Partition function of an Ising spin glass on the complete bipartite graph K(3,4)

Spins σ = ±1 on sites a to g have H = −ΣJσσ′ over 12 bonds.
J = 1: ad, ae, af, ag, bd, bf, bg, cd, ce, cf, cg
J = −1: be
Bound ln Z at kT = 2.

Bounds are rounded outwards (lower ones down, upper ones up), and the gaps between them come from the printed numbers.

As a trial state, keep only the tree ae, ag, bd, cd, cf, cg. Correlations multiply along it, with t = tanh(1/2) = 0.4621, so the other bonds' J⟨σσ⟩ are: ad via gc, t³; af via gc, t³; be via dcga, −t⁵; bf via dc, t³; bg via dc, t³; ce via ga, t³. Gibbs–Bogoliubov adds (5t³ − t⁵)/T to 7 ln 2 + 6 ln cosh(1/2), so ln Z ≥ 5.808. Retuning the tree's correlations gives 6.270, with cg moving most, to 0.94.

If a random tree contains each bond with probability ρ, then H is the mean of tree models with couplings J/ρ, and convexity bounds ln Z from above. With the two trees
ae, af, ag, be, cd, cg
ad, bd, bf, bg, ce, cf
equally likely, ln Z ≤ 7 ln 2 + 6 ln cosh(1) ≤ 7.455. Over all 432 spanning trees, ρ is the effective resistance: 1/2 on every bond. That gives 7.455.

Any n sites can hold Σρ ≤ n − 1, and within that limit the best ρ evens out |J|/ρ. The densest part is the whole graph, with Σ|J| = 12 for six tree bonds. So ln Z ≤ 7 ln 2 + 6 ln cosh(1) ≤ 7.455, whatever the signs.

Splitting Z by the relative signs of some spins merges them into one, which feels the sum of their fields. Each line bounds one branch's ln Z with its own best ρ, after any constant ΣJσσ′/T among the merged spins.
a = b: field 2d + 2f + 2g; 6 ln 2 + 4 ln cosh(9/8) + ln cosh(1/2) ≤ 6.408
a = −b: field 2e; 6 ln 2 + ln cosh(1) + 4 ln cosh(1/2) ≤ 5.074
a = b = c: field 3d + e + 3f + 3g; 5 ln 2 + 3 ln cosh(3/2) + ln cosh(1/2) ≤ 6.1522
a = b = −c: field d − e + f + g; 5 ln 2 + 4 ln cosh(1/2) ≤ 3.9462
a = −b = c: field d + 3e + f + g; 5 ln 2 + ln cosh(3/2) + 3 ln cosh(1/2) ≤ 4.6816
a = −b = −c: field −d + e − f − g; 5 ln 2 + 4 ln cosh(1/2) ≤ 3.9462
The table sums Z over the branches, giving each its own retuned tree for the lower bound. The spins are picked greedily for the upper bound, in an untimed search. Gaps are relative to ln Z − 7 ln 2, which by enumeration is 1.672.
spins merged | ln Z ≥ | ln Z ≤ | gap | time
ab | 6.493 | 6.642 | 8.9% | 0.03 s
abc | 6.523 | 6.524 | 0.060% | <0.01 s

Of 18 rings of 4 bonds, adbe, aebf, aebg, bdce, becf and becg are frustrated. Enumeration gives the levels −10 (×2), −8 (×2), −6 (×2), −4 (×16), … and ln Z = 6.524. Bethe's choice ρ = 1 gives 6.293, which the bounds already show to be too low. At other temperatures, without branching, ln Z is bounded as follows.
T | tree ≥ | exact | reweighted ≤
8 | 4.90 | 4.95 | 5.04
4 | 5.06 | 5.24 | 5.58
1 | 10.83 | 10.86 | 12.81
1/2 | 20.71 | 20.71 | 24.70